Density-matrix bounds for MgH₂⁻ as H1–Mg–H2 bends, (5e, 6o)

The model geometry is C2v, with these bond lengths in Å: each Mg–H 1.81. Angle: H1–Mg–H2 119°. From there the angle H1–Mg–H2 is set to θ = 90°, 105°, 120°, 135°, 150°, 165° and 180°. At each point H is the Coulomb Hamiltonian of 5 electrons in the 6 natural orbitals of a ²A₁ CASSCF/def2-TZVP solution, with 5 inner orbitals (3 a₁, 1 b₁, 1 b₂) kept full. This finite model is defined by its integrals in double precision, and its lower bounds say nothing about the continuum.

Orbitals at 120° (C2v labels; main atomic weights):
1 (a₁): σ(Mg–H); H 1s 62%, Mg 3s 36%
2 (b₂): σ(Mg–H); H 1s 87%, Mg 3p 12%
3 (a₁): on Mg; Mg 3p 45%, Mg 3s 37%
4 (a₁): σ*(Mg–H); Mg 3p 40%, H 1s 26%, non-valence 11%
5 (b₂): on Mg; Mg 3p 70%, H 1s 12%, non-valence 18%
6 (b₁): Mg 3pπ

E(θ) is H's lowest doublet eigenvalue, in millihartree (mEh) from −200.718 hartree. The correlation energy will mean its depth below Φ, the high-spin determinant of these orbitals with most weight in that state. How do the lower bounds hold up along this path, and what do they prove about its shape?

Energy bounds are rounded outwards (lower ones down, upper ones up). The gaps and percentages that follow come from the printed numbers.

⟨H⟩ is linear in the one- and two-electron density matrices (the moments), so its minimum under conditions that every state obeys is a lower bound, here certified in interval arithmetic. The minimizing moments are called the optimum. With annihilators a, occupations n = a†a and their total N, ⟨B†B⟩ ≥ 0 for any linear combination B of monomials aa (D), a†a† (Q) or a†a (G). For aaa (T1) or a†aa (T2), the three-electron terms cancel in ⟨B†B + BB†⟩ ≥ 0. With S_z = S = 1/2, the sum rules are ⟨X(N↑ − 3)⟩ = ⟨X(N↓ − 2)⟩ = ⟨XS₊⟩ = 0 for X = 1 or a†a.

Full CI gives the trial state Ψ (²A₁), which is numerically exact, so the gaps below are the lower bounds' own slack.
θ | natural occupations | weight of Φ | correlation energy | E ≤
90° | 1.97 1.96 1.00 0.03 0.03 0.00 | 0.97 | 33.5 | −20.907
105° | 1.97 1.97 1.00 0.03 0.02 0.00 | 0.97 | 32.0 | −29.204
120° | 1.97 1.97 1.00 0.03 0.02 0.01 | 0.97 | 31.6 | −31.393
135° | 1.97 1.97 1.00 0.03 0.02 0.01 | 0.97 | 32.0 | −28.728
150° | 1.97 1.96 1.00 0.04 0.02 0.01 | 0.96 | 33.2 | −21.572
165° | 1.97 1.96 1.00 0.04 0.03 0.01 | 0.96 | 34.9 | −10.521
180° | 1.96 1.95 1.00 0.06 0.03 0.01 | 0.95 | 37.8 | 2.282

Lower bounds, with each gap as a share of the correlation energy:
θ | DQ | DQG | DQG+T1 | DQG+T1+T2
90° | −30.47 (29%) | −21.577 (2.0%) | −21.008 (0.30%) | −20.912 (0.015%)
105° | −38.01 (28%) | −29.804 (1.9%) | −29.280 (0.24%) | −29.208 (0.013%)
120° | −44.21 (41%) | −32.323 (2.9%) | −31.551 (0.50%) | −31.397 (0.013%)
135° | −41.62 (40%) | −29.660 (2.9%) | −28.903 (0.55%) | −28.732 (0.013%)
150° | −34.84 (40%) | −22.563 (3.0%) | −21.766 (0.58%) | −21.576 (0.012%)
165° | −24.48 (40%) | −11.609 (3.1%) | −10.747 (0.65%) | −10.526 (0.014%)
180° | −11.96 (38%) | 1.082 (3.2%) | 1.993 (0.76%) | 2.274 (0.021%)
mean seconds | 0.1 | 0.2 | 0.4 | 1.6

Next is the DQG optimum, uncertified. An eigenvalue is the least value of a condition's mean square over B with coefficients of norm 1 (– if above −10⁻⁵).
θ | DQG gap | largest difference from Ψ's occupations | T1 eigenvalue | T2 eigenvalue | gap closed by T1
90° | 0.670 | 0.0025 | −0.0018 | −0.0024 | 85%
105° | 0.600 | 0.0017 | −0.0014 | −0.0027 | 87%
120° | 0.930 | 0.0046 | −0.0039 | −0.0082 | 83%
135° | 0.932 | 0.0049 | −0.0040 | −0.0086 | 81%
150° | 0.991 | 0.0056 | −0.0043 | −0.0092 | 80%
165° | 1.088 | 0.0068 | −0.0047 | −0.0096 | 79%
180° | 1.200 | 0.0058 | −0.0044 | −0.0081 | 76%

At 120°, Ψ has the leading weights |221000⟩ 0.968, |111110⟩ 0.011, |201200⟩ 0.0050 (digits are occupations of that point's natural orbitals, in order). The DQG optimum violates T1, for example on orbitals 1, 2 [σ(Mg–H)], 4 [σ*(Mg–H)], 5 [on Mg] and 6 [Mg 3pπ]. Take B₁ = a₆↓a₅↑a₄↓, B₂ = a₆↓a₅↓a₄↑ and B₃ = a₆↓a₂↓a₁↑ (braces are anticommutators).
rounded mean of | Ψ | DQG
{B₁†, B₁} = n₄↓n₅↑n₆↓ + (1−n₄↓)(1−n₅↑)(1−n₆↓) = 1 − n₄↓ − n₅↑ − n₆↓ + n₄↓n₅↑ + n₄↓n₆↓ + n₅↑n₆↓ | 0.9758 | 0.9800
{B₂†, B₂} = n₄↑n₅↓n₆↓ + (1−n₄↑)(1−n₅↓)(1−n₆↓) | 0.9754 | 0.9772
{B₃†, B₃} = n₁↑n₂↓n₆↓ + (1−n₁↑)(1−n₂↓)(1−n₆↓) | 0.0085 | 0.0036
{B₁†, B₂} = [n₆↓ + (1−n₆↓)]a†₄↓a†₅↑a₅↓a₄↑ = a†₄↓a†₅↑a₅↓a₄↑ | −0.0058 | −0.0052
{B₁†, B₃} = [n₆↓ + (1−n₆↓)]a†₄↓a†₅↑a₂↓a₁↑ = a†₄↓a†₅↑a₂↓a₁↑ | 0.0525 | 0.0543
{B₂†, B₃} = [n₆↓ + (1−n₆↓)]a†₄↑a†₅↓a₂↓a₁↑ = a†₄↑a†₅↓a₂↓a₁↑ | −0.0519 | −0.0496
For B = B₁ − B₂ − 14B₃, the last column gives ⟨B†B + BB†⟩ = 0.9800 + 0.9772 + 196×0.0036 + 2×0.0052 − 28×0.0543 − 28×0.0496 = −0.2360, against 0.7056 in Ψ. Alone, this 3×3 block gives E ≥ −32.294, closing 3.1% of the gap.

That optimum also violates T2, for example on orbitals 1 [σ(Mg–H)], 3 [on Mg], 4 [σ*(Mg–H)] and 6 [Mg 3pπ]. Take B₁ = a†₄↓a₆↓a₁↑ and B₂ = a†₄↓a₆↓a₃↑.
rounded mean of | Ψ | DQG
{B₁†, B₁} = n₁↑(1−n₄↓)n₆↓ + (1−n₁↑)n₄↓(1−n₆↓) = n₄↓ − n₁↑n₄↓ + n₁↑n₆↓ − n₄↓n₆↓ | 0.0081 | 0.0047
{B₂†, B₂} = n₃↑(1−n₄↓)n₆↓ + (1−n₃↑)n₄↓(1−n₆↓) | 0.0022 | 0.0010
{B₁†, B₂} = [(1−n₄↓)n₆↓ − n₄↓(1−n₆↓)]a†₁↑a₃↑ = −(n₄↓ − n₆↓)a†₁↑a₃↑ | 0.0040 | 0.0035
In the last column the cross term's size exceeds the Cauchy–Schwarz limit √(0.0047×0.0010) = 0.0022. For B = B₁ − B₂, ⟨B†B + BB†⟩ = 0.0047 + 0.0010 − 2×0.0035 = −0.0013, against 0.0023 in Ψ. Alone, this 2×2 block gives E ≥ −32.302, closing 2.3% of the gap.

At 180°, where the DQG gap is largest in mEh, Ψ has the leading weights |221000⟩ 0.953, |111110⟩ 0.016, |201200⟩ 0.011. The DQG optimum violates T1, for example on orbitals 2 [σ(Mg–H)] and 4, 5 [σ*(Mg–H)]. For B = a₅↑a₄↑a₂↑, {B†, B} = n₂↑n₄↑n₅↑ + (1−n₂↑)(1−n₄↑)(1−n₅↑) = 1 − n₂↑ − n₄↑ − n₅↑ + n₂↑n₄↑ + n₂↑n₅↑ + n₄↑n₅↑ has the rounded mean 0.000 in Ψ, but −0.003 in that optimum. Alone, this inequality gives E ≥ 1.207, closing 10% of the gap.

That optimum also violates T2, for example on orbitals 1 [σ(Mg–H)], 3 [Mg 3pπ], 4 [σ*(Mg–H)] and 6 [Mg 3pπ]. Take B₁ = a†₄↓a₆↓a₁↑ and B₂ = a†₄↓a₆↓a₃↑.
rounded mean of | Ψ | DQG
{B₁†, B₁} = n₁↑(1−n₄↓)n₆↓ + (1−n₁↑)n₄↓(1−n₆↓) = n₄↓ − n₁↑n₄↓ + n₁↑n₆↓ − n₄↓n₆↓ | 0.0120 | 0.0078
{B₂†, B₂} = n₃↑(1−n₄↓)n₆↓ + (1−n₃↑)n₄↓(1−n₆↓) | 0.0020 | −0.0004
{B₁†, B₂} = [(1−n₄↓)n₆↓ − n₄↓(1−n₆↓)]a†₁↑a₃↑ = −(n₄↓ − n₆↓)a†₁↑a₃↑ | −0.0045 | −0.0047
The last column's −0.0004 for B₂ is already impossible, and the cross term makes it worse. For B = B₁ + 2B₂, ⟨B†B + BB†⟩ = 0.0078 − 4×0.0004 − 4×0.0047 = −0.0126, against 0.0020 in Ψ. Alone, this 2×2 block gives E ≥ 1.097, closing 1.3% of the gap.

One point's lower bound and another's upper bound enclose E(180°) − E(120°), which the trial energies put at 33.675.
conditions | at least | at most | width over that
DQG | 1.082 − (−31.393) = 32.475 | 2.282 − (−32.323) = 34.605 | 6.3%
DQG+T1 | 1.993 − (−31.393) = 33.386 | 2.282 − (−31.551) = 33.833 | 1.3%
DQG+T1+T2 | 2.274 − (−31.393) = 33.667 | 2.282 − (−31.397) = 33.679 | 0.036%
DQG proves that 120° is the lowest of these points in this orbital space, whereas DQ cannot rule out 105°, 135° or 150°.